The lowest δ level of NeH¹⁰⁺ at R = 0.72, by local energies

In atomic units and in the 3D continuum, one electron has h = −∇²/2 − 10/r₁ − 1/r₂, with the two centres fixed 0.72 apart. Bound its lowest energy E with angular momentum 2 about the axis.

Final and intermediate bounds are rounded outwards (lower ones down, upper ones up), with their coefficients and those of P rounded in the safe direction. Gaps come from the printed bounds.

1. The united atom. Giving the centres 10/11 and 1/11 of the kinetic energy makes h an average of two atoms of charge 11, whose lowest level here has n = 3: E ≥ −11²/18 = −121/18 ≥ −6.7223.

2. Separation. Put ξ = (r₁ + r₂)/0.72, η = (r₂ − r₁)/0.72, x = (1 − η)/2 and ψ = ρ²e^(2iφ)·(ξ + c)^σ·e^(βη − pξ)P(x), with σ = 7.92/(2p) − 3. Then hψ/ψ + 2p²/0.72² = (GP/P − f)/(2r₁r₂), where y = 1/(ξ + c),
f = σ[2pc + σ + 5 − 2(p(c² − 1) + c(σ + 2))y + (σ − 1)(c² − 1)y²] and GP = x(1 − x)(4(p² − β²)P + 4βP′ − P″) + (1 − 2x)((6β − 6.48)P − 3P′).
By Barta's inequality, P > 0 and GP ≥ P·max f prove that h, at angular momentum 2, is at least −2p²/R², with R the distance between the centres. P comes from the power series, and a polynomial is nonnegative on [0, 1] if its coefficients' running sums are. Here ρ and φ are cylindrical coordinates.
At p = 1.296, σ = 7.92/2.592 − 3 ≈ 0.055556, and c = 0.55 gives f ≤ 0.3601 − 0.0251y + 0.0366y² ≤ 0.3601 for 0 < y ≤ 1/1.55.
With β = 1, P = 1 − 0.29x + 0.13x² has GP − 0.3601P = 0.0299 − 0.017907x + 0.12556844x² + 0.22655488x³ − 0.35340032x⁴, with running sums 0.0299, 0.011993, 0.13756144, 0.36411632, 0.010716.
So E ≥ −2·1.296²/0.72² = −6.48.
At p = 1.2941, σ = 7.92/2.5882 − 3 ≈ 0.060042, and c = 0.545 gives f ≤ 0.38851 − 0.02557y + 0.03968y² ≤ 0.38859 for 0 < y ≤ 1/1.545.
With β = 1, P = 1 − 0.2896x + 0.1268x² + 0.0053x³ has GP − 0.38859P = 0.00021 − 0.000077096x + 0.000001080096x² + 0.417296148536x³ − 0.38641367766x⁴ − 0.014303529972x⁵, with running sums 0.00021, 0.000132904, 0.000133984096, 0.417430132632, 0.031016454972, 0.016712925.
So E ≥ −2·1.2941²/0.72² ≥ −6.4611.
At p = 1.2932, σ = 7.92/2.5864 − 3 ≈ 0.062171, and c = 0.545 gives f ≤ 0.40236 − 0.02670y + 0.04099y² ≤ 0.40236 for 0 < y ≤ 1/1.545.
With β = 1, P = 1 − 0.2942x + 0.1209x² − 0.0023x³ + 0.0077x⁴ + 0.0025x⁵ + 0.0017x⁶ has GP − 0.40236P = 0.00024 − 0.000144728x + 0.001285124768x² − 0.000309667104x³ + 0.000155744928x⁴ + 0.0022807496x⁵ + 0.089914770208x⁶ − 0.041319571968x⁷ − 0.004572090432x⁸, with running sums 0.00024, 0.000095272, 0.001380396768, 0.001070729664, 0.001226474592, 0.003507224192, 0.0934219944, 0.052102422432, 0.047530332.
So E ≥ −2·1.2932²/0.72² ≥ −6.4521.

3. A trial state. Take ρ²e^(2iφ)·e^(−1.27ξ)Y with Y = 1 + 1.2η + 0.7η². The volume element is (ξ² − η²)dξ dη. So for charges Z₁ and Z₂ and a decay rate w in ξ, ⟨h⟩ = 2⟨w²(ξ² − 1) + (1 − η²)Y′²/Y² − R(Z₁ + Z₂)ξ − R(Z₁ − Z₂)η⟩/(R²⟨ξ² − η²⟩), with separate averages over ξ and η. The prefactor is harmonic, so it only changes the weights. The weight (ξ² − 1)²e^(−2.54ξ) on ξ > 1 gives ⟨ξ⟩ ≈ 2.49520 and ⟨ξ²⟩ ≈ 6.89418. Also
Y² = 1 + 2.4η + 2.84η² + 1.68η³ + 0.49η⁴ and (1 − η²)Y′² = 1.44 + 3.36η + 0.52η² − 3.36η³ − 1.96η⁴.
The weight (1 − η²)²Y² has mean 6002/7875 on |η| < 1, and gives ⟨η⟩ = 888/3001, ⟨η²⟩ = 6669/33011 and ⟨(1 − η²)Y′²/Y²⟩ = 2984/3001. So
⟨h⟩ ≈ 2(1.27²·5.89418 + 0.994335 − 7.92·2.49520 − 6.48·0.295901)/(0.72²(6.89418 − 0.202024)), and ⟨h⟩ ≤ −6.4443.

Result: −6.4521 ≤ E ≤ −6.4443. Relative to the trial state's total binding, 6.4443, the gaps are 4.3% (united atom), 0.55% (P of degree 2), 0.26% (P of degree 3) and 0.12% (P of degree 6). Numerical separation gives −6.4487 (uncertified), 0.0034 above the lower bound and 0.0044 below the upper. At p = 1.2932, the best functions of ξ and η would have max f ≈ 0.398344 and min GP/P ≈ 0.404014 (uncertified), where the proof has 0.40236 for both.
With the centres' own energy 10/0.72, the total lies between 7.4367 and 7.4446, at least 12.9922 above the separated limit −50/9.

Second case. One electron has h = −∇²/2 − 10/r₁ − 1/r₂, with the two centres fixed 1.8 apart.

1. The united atom. As in the last case.

2. Separation. Put ξ = (r₁ + r₂)/1.8, η = (r₂ − r₁)/1.8, x = (1 − η)/2 and ψ = ρ²e^(2iφ)·(ξ + c)^σ·e^(βη − pξ)P(x), with σ = 19.8/(2p) − 3. Then hψ/ψ + 2p²/1.8² = (GP/P − f)/(2r₁r₂), where y = 1/(ξ + c),
f = σ[2pc + σ + 5 − 2(p(c² − 1) + c(σ + 2))y + (σ − 1)(c² − 1)y²] and GP = x(1 − x)(4(p² − β²)P + 4βP′ − P″) + (1 − 2x)((6β − 16.2)P − 3P′).
At p = 3.142, σ = 19.8/6.284 − 3 ≈ 0.15086, and c = 0.73 gives f ≤ 1.4691 − 0.0309y + 0.0599y² ≤ 1.4713 for 0 < y ≤ 1/1.73.
With β = 2.6, P = 1 − 0.691x + 0.468x² has GP − 1.4713P = 0.0017 + 0.0035243x + 0.623554304x² + 5.255192304x³ − 5.825971008x⁴, with running sums 0.0017, 0.0052243, 0.628778604, 5.883970908, 0.0579999.
So E ≥ −2·3.142²/1.8² ≥ −6.0940.
At p = 3.135, σ = 19.8/6.27 − 3 ≈ 0.15789, and c = 0.73 gives f ≤ 1.5372 − 0.0350y + 0.0622y² ≤ 1.5378 for 0 < y ≤ 1/1.73.
With β = 2.5, P = 1 − 0.913x + 0.575x² − 0.165x³ + 0.113x⁴ has GP − 1.5378P = 0.0012 + 0.0045114x + 0.0089873x² + 0.0073322x³ + 2.2410826x⁴ − 0.2698138x⁵ − 1.6173577x⁶, with running sums 0.0012, 0.0057114, 0.0146987, 0.0220309, 2.2631135, 1.9932997, 0.375942.
So E ≥ −2·3.135²/1.8² ≥ −6.0669.

3. A trial state. Take ρ²e^(2iφ)·e^(−3.07ξ)Y with Y = 1 + 2.6η + 4η² + 6η³ + 4η⁴. The weight (ξ² − 1)²e^(−6.14ξ) on ξ > 1 gives ⟨ξ⟩ ≈ 1.55587 and ⟨ξ²⟩ ≈ 2.52040. Also
Y² = 1 + 5.2η + 14.76η² + 32.8η³ + 55.2η⁴ + 68.8η⁵ + 68η⁶ + 48η⁷ + 16η⁸ and (1 − η²)Y′² = 6.76 + 41.6η + 150.84η² + 329.6η³ + 422.4η⁴ + 204.8η⁵ − 324η⁶ − 576η⁷ − 256η⁸.
The weight (1 − η²)²Y² has mean about 3.94426 on |η| < 1, and gives ⟨η⟩ ≈ 0.588654, ⟨η²⟩ ≈ 0.398209 and ⟨(1 − η²)Y′²/Y²⟩ ≈ 5.19590. So
⟨h⟩ ≈ 2(3.07²·1.5204 + 5.19590 − 19.8·1.55587 − 16.2·0.588654)/(1.8²(2.52040 − 0.398209)), and ⟨h⟩ ≤ −6.0550.

Result: −6.0669 ≤ E ≤ −6.055. Relative to the trial state's total binding, 6.055, the gaps are 11.0% (united atom), 0.64% (P of degree 2) and 0.20% (P of degree 4). Numerical separation gives −6.0594 (uncertified). At p = 3.135, the best functions of ξ and η would have max f ≈ 1.53401 and min GP/P ≈ 1.55956 (uncertified), where the proof has 1.5378 for both.
With the centres' own energy 10/1.8, the total lies between −0.5114 and −0.4994, at least 5.0441 above the separated limit −50/9.